Bounds on the spread of a 3σu hole in BeF₂

BeF₂ is linear, in the order F–Be–F along z. It has F–Be = 1.39 Å. Ĥ is the Coulomb Hamiltonian of 12 electrons (10 more are frozen) in 10 orbitals: 3σu² 4σg² 1πu⁴ 1πg⁴ of Hartree–Fock (RHF) in cc-pVDZ, and the 4 virtual combinations closest to the ANO-RCC-MB space. Its rounded integrals define a finite-basis problem, not the continuum one. Energies are in eV, with totals counted from E(RHF) = −213.679 Eh. The Fock levels are 3σu −18.95 (97% on F), 4σg −18.70 (95% on F), 1πu −17.76 (91% on F), 1πg −17.14 (100% on F), 5σg 5.37 (87% on Be), 2πu 5.52 (91% on Be) and 4σu 16.00 (79% on Be). Percentages are uncertified weights of orbitals on sets of like atoms and, below, of vectors in excitations i → a of the RHF determinant (only the largest are listed).

ψ is the lowest of 1844 ¹Ag states (in D₂h). An electron is suddenly removed from 3σu. Bound the probability F(t) that the ion is left less than t above ψ, from k Lanczos steps on the normalized hole state. Their diagonal and off-diagonal elements a_k and b_k are fixed by its first 2k energy moments (ψ comes from an untimed, verified diagonalization). Bounds are rounded outwards. Widths are taken from the printed bounds; other table entries, intermediate steps and diagnostics use unrounded values.

The 3σu spin orbital has occupation 0.9972, and its hole spreads over 3488 ²B₁u states with mean a₁ = 19.467, against Koopmans' 18.95. The variance, b₁² = 6.646², is 52% 4σg 1πg → 2πu, 27% 3σu 1πu → 2πu and 13% 3σu 4σg → 5σg. By Cantelli, F(11) ≤ 6.646²/(6.646² + 8.467²) ≈ 0.382 and F(35) ≥ 15.533²/(6.646² + 15.533²) ≈ 0.845.

With a₂ = 43.428 and b₂ = 9.859, the orthonormal polynomials at t = 23 are p₁ = 3.533/6.646 = 0.5316 and p₂ = (−20.428×0.5316 − 6.646)/9.859 = −1.7756. So a line at 23 can hold at most 1/(1 + 0.5316² + 1.7756²) ≈ 0.226. It does so when the Lanczos matrix is extended to 3×3 with the diagonal element 23 − 9.859×0.5316/(−1.7756) ≈ 26.0, which gives the rounded weights 0.7338 at 16.7, 0.2254 at 23 and 0.0408 at 49.1. By the Chebyshev–Markov–Stieltjes inequalities, its weight below t, without and with that line, encloses the true one: F(23) is in [0.733, 0.960]. No gap is needed.

The chain goes on with (a, b) = (75.1, 15.2), (73.6, 39.7), …, and 32 steps take 320 ms. The table bounds F(t), and its last row the most that any cell of a fine partition of the energy axis can hold:
t | k = 1 | k = 2 | k = 4 | k = 8 | k = 16 | k = 32
11 | [0, 0.382] | [0, 0.067] | [0, 0.002] | [0, 0.001] | [0, 0.001] | [0, 0.001]
15 | [0, 0.690] | [0, 0.329] | [0, 0.017] | [0, 0.001] | [0, 0.001] | [0, 0.001]
17 | [0, 0.880] | [0, 0.807] | [0, 0.261] | [0, 0.011] | [0, 0.001] | [0, 0.001]
19 | [0, 0.996] | [0.156, 0.954] | [0.833, 0.929] | [0.921, 0.926] | [0.924, 0.925] | [0.924, 0.925]
21 | [0.050, 1] | [0.555, 0.958] | [0.905, 0.930] | [0.923, 0.926] | [0.924, 0.925] | [0.924, 0.925]
23 | [0.220, 1] | [0.733, 0.960] | [0.916, 0.930] | [0.924, 0.926] | [0.924, 0.926] | [0.924, 0.925]
27 | [0.562, 1] | [0.851, 0.965] | [0.922, 0.931] | [0.924, 0.927] | [0.924, 0.926] | [0.924, 0.926]
35 | [0.845, 1] | [0.907, 0.982] | [0.924, 0.941] | [0.924, 0.940] | [0.928, 0.935] | [0.932, 0.933]
any one line | ≤ 1 | ≤ 0.95 | ≤ 0.93 | ≤ 0.93 | ≤ 0.93 | ≤ 0.93

Diagonalization (uncertified) finds the main lines 0.92 at 17.62 (93% 3σu hole), 0.020 at 41.36 (40% 3σu 1πu → 2πu), 0.026 at 43.26 (43% 3σu 1πu → 2πu) and 0.016 at 43.60 (49% 3σu 4σg → 5σg). By k = 32, at least 7% of the 3σu hole is provably outside its strongest line.

For each hole, the same bounds on F at a window's two ends bound the weight in it:
hole | occupation | a₁ | b₁ | k | heaviest Ritz line | window | weight in it
3σu | 0.997 | 19.47 | 6.65 | 32 | 0.925 at 17.62 | 16 to 20 | [0.924, 0.925]
4σg | 0.997 | 19.22 | 6.54 | 32 | 0.929 at 17.46 | 15 to 19 | [0.928, 0.930]
1πu | 0.997 | 18.25 | 6.43 | 32 | 0.930 at 16.54 | 15 to 19 | [0.929, 0.931]
1πg | 0.997 | 17.64 | 6.72 | 32 | 0.931 at 15.85 | 14 to 18 | [0.930, 0.931]